Stability against breakup of charges (+4, −3, −3, +3) of masses (∞, 1.5, 1.5, 1)

Four point charges move in continuous three-dimensional space, with H = Σ pᵢ²/2mᵢ + Σᵢ<ⱼ qᵢqⱼ/rᵢⱼ and ħ = 1. Particles 1 to 4 have charges +4, −3, −3, +3 and masses ∞, 1.5, 1.5, 1. E is the bottom of the spectrum, with identical particles symmetric in space. Labels such as 12 name groups of particles. Is there a bound state, and by how much?

All bounds are rounded outwards (lower ones down, upper ones up), with T and the required −V rounded up. Percentages come from the printed numbers and, except the first trial function's, are rounded down.

By the HVZ theorem the continuum starts at the lowest breakup into two fragments. A trial energy proves binding only against lower bounds on those. A fragment with no attraction counts as 0, and a pair with attraction −g/r and ν = 1/mᵢ + 1/mⱼ has −g²/(2ν). Triples are bounded below by a verified local energy (Barta) or by their pairs. Upper bounds come from Gaussians or from their own breakups. Rounded outwards:
12, 13: g = 12, ν = 2/3, energy −108
24, 34: g = 9, ν = 5/3, energy −24.3
123: [−133.625, −133.272], at least 23% below its pair 12
124, 134: [−108.191, −108.000], not shown to be below its pair 12
234: [−25.762, −25.586], at least 5.2% below its pair 24

The breakups, up to symmetry, are:
fragments | their charges | energy
123 + 4 | −2, +3 | [−133.625, −133.272]
12 + 34 | +1, 0 | −132.3
124 + 3 | +4, −3 | [−108.191, −108.000]
234 + 1 | −3, +4 | [−25.762, −25.586]
14 + 23 | +7, −6 | 0
The lowest is 123 + 4. If the lowest breakup has oppositely charged fragments, their 1/r tail binds them. So it's enough to get below the breakups whose fragments aren't oppositely charged, which lie at or above −132.300 (12 + 34). The fragments 123 + 4 already do, so the system is bound whatever a trial function gives.

A first trial function is exp(−Σ aᵢⱼrᵢⱼ²), with a₁₂ = a₁₃ = 49, a₂₄ = a₃₄ = 2.1 and the rest zero. Its kinetic energy is (3/2)Σaν ≈ (3/2)(2 × 49 × 2/3 + 2 × 2.1 × 5/3) ≈ 108.5. Each ⟨1/r⟩ is √(8/(πΩ)), where Ω is the pair's resistance in a network of conductances aᵢⱼ: Ω₁₂ = Ω₁₃ = 0.01999, Ω₁₄ = 0.2483, Ω₂₃ = 0.03914, Ω₂₄ = Ω₃₄ = 0.2479. The potential energy is −24 × 11.29 + 12 × 3.202 + 9 × 8.066 − 18 × 3.205 ≈ −217.6. The total, about −109.1, is 18% short of −133.625.

Sums of such Gaussians, symmetrized and with every aᵢⱼ locally optimized as a random search adds terms, under a growing cap on their widths, give in ball arithmetic the upper bounds U. Margins are relative, and rounded down.
Gaussians | U | margin below −133.625 | below −133.272 (no proof) | seconds
1 | −126.9 | −5.04% | −4.79% | 0.02
3 | −141.8 | 6.11% | 6.39% | 0.08
8 | −145.6 | 8.96% | 9.25% | 0.3
20 | −147.220 | 10.1% | 10.4% | 0.9
60 | −147.486 | 10.3% | 10.6% | 2.5
200 | −147.506 | 10.3% | 10.6% | 11

U first passes −133.625 with three Gaussians. The system is bound, by at least 13.8. A separate splitting of H into triples gives E ≥ −157.34, so the binding energy is at most 24.1.

In the last trial state (⟨1/r⟩ is rounded so as to raise the energy, and ⟨r⟩ is uncertified):
pairs | qᵢqⱼ | ⟨1/r⟩ | ⟨r⟩ | ⟨r⟩ of the pair alone
12, 13 | −12 | 13.832 | 0.119 | 0.0833
14 | +12 | 3.8836 | 0.340 | –
23 | +9 | 7.2276 | 0.185 | –
24, 34 | −9 | 4.1493 | 0.343 | 0.278
Its potential energy is thus V ≤ −295.00, and its kinetic energy is found to be T ≤ 102.55/m₂ + 102.55/m₃ + 10.778/m₄. For other masses the same state, best dilated, gives E ≤ −V²/(4T). That proves binding if it's below each breakup whose fragments don't have opposite charges, since a 1/r tail binds any that do. For example:
change | T | E ≤ | those breakups ≥ | verdict
m₂ × 0.5 | 215.88 | −100.77 | −125.36 (13 + 24) | undecided
m₂ × 0.9 | 155.11 | −140.26 | −131.27 (13 + 24) | bound
m₂ × 1.1 | 141.30 | −153.97 | −143.10 (12 + 34) | bound
m₂ × 2 | 113.33 | −191.97 | −240.30 (12 + 34) | undecided
m₄ × 0.5 | 158.29 | −137.44 | −123.19 (12 + 34) | bound
m₄ × 0.9 | 148.71 | −146.29 | −130.79 (12 + 34) | bound
m₄ × 1.1 | 146.54 | −148.46 | −133.71 (12 + 34) | bound
m₄ × 2 | 142.13 | −153.07 | −142.72 (12 + 34) | bound
m₂ and m₃ × 0.5 | 284.25 | −76.53 | −71.36 (12 + 34) | bound
m₂ and m₃ × 0.9 | 162.71 | −133.71 | −120.47 (12 + 34) | bound
m₂ and m₃ × 1.1 | 135.09 | −161.05 | −144.02 (12 + 34) | bound
m₂ and m₃ × 2 | 79.145 | −274.89 | −246.38 (12 + 34) | bound
At the original masses it's enough that −V ≥ 280.81 > √(4 × 147.52 × 133.625). The repulsions add up to at most 111.7 and can only raise thresholds, so they could all be 12% stronger.